The scattering parameter of the finite-range potential r⁶(1 − r) in four dimensions, ℓ = 0, bounded by its Born series

In the continuum in four dimensions, H = −∇² + g v(r) (ħ = 1, mass ½), with v(r) = r⁶(1 − r) for r < 1 and v = 0 beyond. At zero energy and ℓ = 0 the radial function R approaches 1 − a/r². How tightly do N Born terms confine a at g = 2000 and g = −135, and what changes with ℓ = 1?

Bounds are rounded outwards (lower ones down, upper ones up), as is the limit on the eigenvalues x, but coefficients in formulas go to the nearest. Percentages, except shares of μ, come from the printed numbers.

Expand R = Σ(−g)ⁿfₙ from the free solution f₀ = 1. Later orders are bounded and solve −fₙ₊₁″ − 3fₙ₊₁′/r = v fₙ with fₙ₊₁′(1) = −2fₙ₊₁(1). Then a = m₀g − m₁g² + m₂g³ − …, with mₙ = fₙ₊₁(1).

v f₀ = r⁶ − r⁷
f₁ = 1/144 − r⁸/80 + r⁹/99
m₀ = 1/220 ≈ 0.004545455
v f₁ = r⁶/144 − r⁷/144 − r¹⁴/80 + 179r¹⁵/7920 − r¹⁶/99
f₂ = 1619/38776320 − r⁸/11520 + r⁹/14256 + r¹⁶/23040 − 179r¹⁷/2558160 + r¹⁸/35640
m₁ = 1/37620 ≈ 0.00002658161
m₂ ≈ 1.570847×10⁻⁷, m₃ ≈ 9.290117×10⁻¹⁰, m₄ ≈ 5.494595×10⁻¹², m₅ ≈ 3.249769×10⁻¹⁴, m₆ ≈ 1.922071×10⁻¹⁶

These are moments of a positive measure μ on the eigenvalues x of the Birman–Schwinger kernel K = √v (−∇²)⁻¹ √v, and a = ∫ g dμ/(1 + gx). Here Tr K = 1/144 ≈ 0.0069444, which exceeds each x, so 0 < x < 1/144. For g > −144, Jensen's inequality for dμ shows that (g/220)/(1 + g/171) is below a for repulsion and above it for attraction. For x dμ it gives a ≤ g/220 − (g²/37620)/(1 + 0.00590953g). For (1 − 144x)dμ, whose mean is (m₁ − 144m₂)/(m₀ − 144m₁) ≈ 0.00551955, it gives a ≥ 0.00349785g/(1 + 0.00551955g) + 0.00104760g/(1 + g/144). With m₀m₂ − m₁² ≈ 7.4398×10⁻¹², m₀m₃ − m₁m₂ ≈ 4.7216×10⁻¹⁴ and m₁m₃ − m₂² ≈ 1.9006×10⁻¹⁷, the two-point Gauss rule sharpens the first formula to (g/220 + 2.26559×10⁻⁶ g²)/(1 + 0.00634638g + 2.55471×10⁻⁶ g²). Decimals are shown rounded, while these formulas, the Born sums and the bounds use unrounded ones. The tables use such rules for N moments, fixing nodes at the ends of the range as needed (Radau, Lobatto), and gaps are relative to a as found by direct integration.

At g = 2000 the series diverges, its radius being below m₀/m₁ ≈ 171.0:
N | Born sum | lower | upper | gap
1 | 9.091 | 0.610 | 9.10 | 1120%
2 | −97.24 | 0.716 | 1.95 | 162%
3 | 1159 | 0.721 | 0.797 | 10%
4 | −13700 | 0.7591 | 0.792 | 4.3%
5 | 162100 | 0.7593 | 0.76112 | 0.24%
6 | −1918000 | 0.760715 | 0.76109 | 0.049%
7 | 2.268×10⁷ | 0.760717 | 0.7607357 | 0.0025%
Direct integration (uncertified) gives 0.7607335, so the upper bound has 95% of the slack at N = 4. The hard sphere's a ≤ 1 beats the upper bound up to N = 2.

At g = −135 the sector has no bound state, since 135 < 144:
N | Born sum | lower | upper | gap
1 | −0.6136 | −9.82 | −0.61 | 305%
2 | −1.098 | −8.37 | −2.91 | 181%
3 | −1.485 | −4.12 | −3.0093 | 37%
4 | −1.793 | −3.101 | −3.015555 | 2.8%
5 | −2.040 | −3.01629 | −3.01560131 | 0.023%
6 | −2.236 | −3.015615 | −3.015602182 | 0.00043%
Direct integration (uncertified) gives −3.015602186, so the four-term sum misses by 41% and the Gauss rule by 0.0016%.

With ℓ = 1, R approaches r − a/r³, R/r = Σ(−g)ⁿfₙ, f₀ = 1 and −fₙ₊₁″ − 5fₙ₊₁′/r = v fₙ with fₙ₊₁′(1) = −4fₙ₊₁(1):
v f₀ = r⁶ − r⁷
f₁ = 1/288 − r⁸/96 + r⁹/117
m₀ = 1/624 ≈ 0.001602564
v f₁ = r⁶/288 − r⁷/288 − r¹⁴/96 + 71r¹⁵/3744 − r¹⁶/117
f₂ = 347/36661248 − r⁸/27648 + r⁹/33696 + r¹⁶/30720 − 71r¹⁷/1336608 + r¹⁸/46332
m₁ = 23/5765760 ≈ 3.989066×10⁻⁶
m₂ ≈ 1.025815×10⁻⁸, m₃ ≈ 2.649055×10⁻¹¹
Now Tr K = 1/288 ≈ 0.0034722, so 0 < x < 1/288. For g > −288, 0.00132201g/(1 + 17431g/7643298) + 0.000280552g/(1 + g/288) ≤ a ≤ g/624 − (23g²/5765760)/(1 + 0.00257157g). At g = 2000 that is 0.546 ≤ a ≤ 0.608, around the integrated 0.5807, a gap of 11% instead of 10%. The Gauss rule (g/624 + 6.73491×10⁻⁷ g²)/(1 + 0.00290944g + 8.41017×10⁻⁷ g²) gives a ≥ 0.5793. Numerically, the largest x is 1/387.0 instead of 1/169.1, and its share of μ 96% instead of 99%.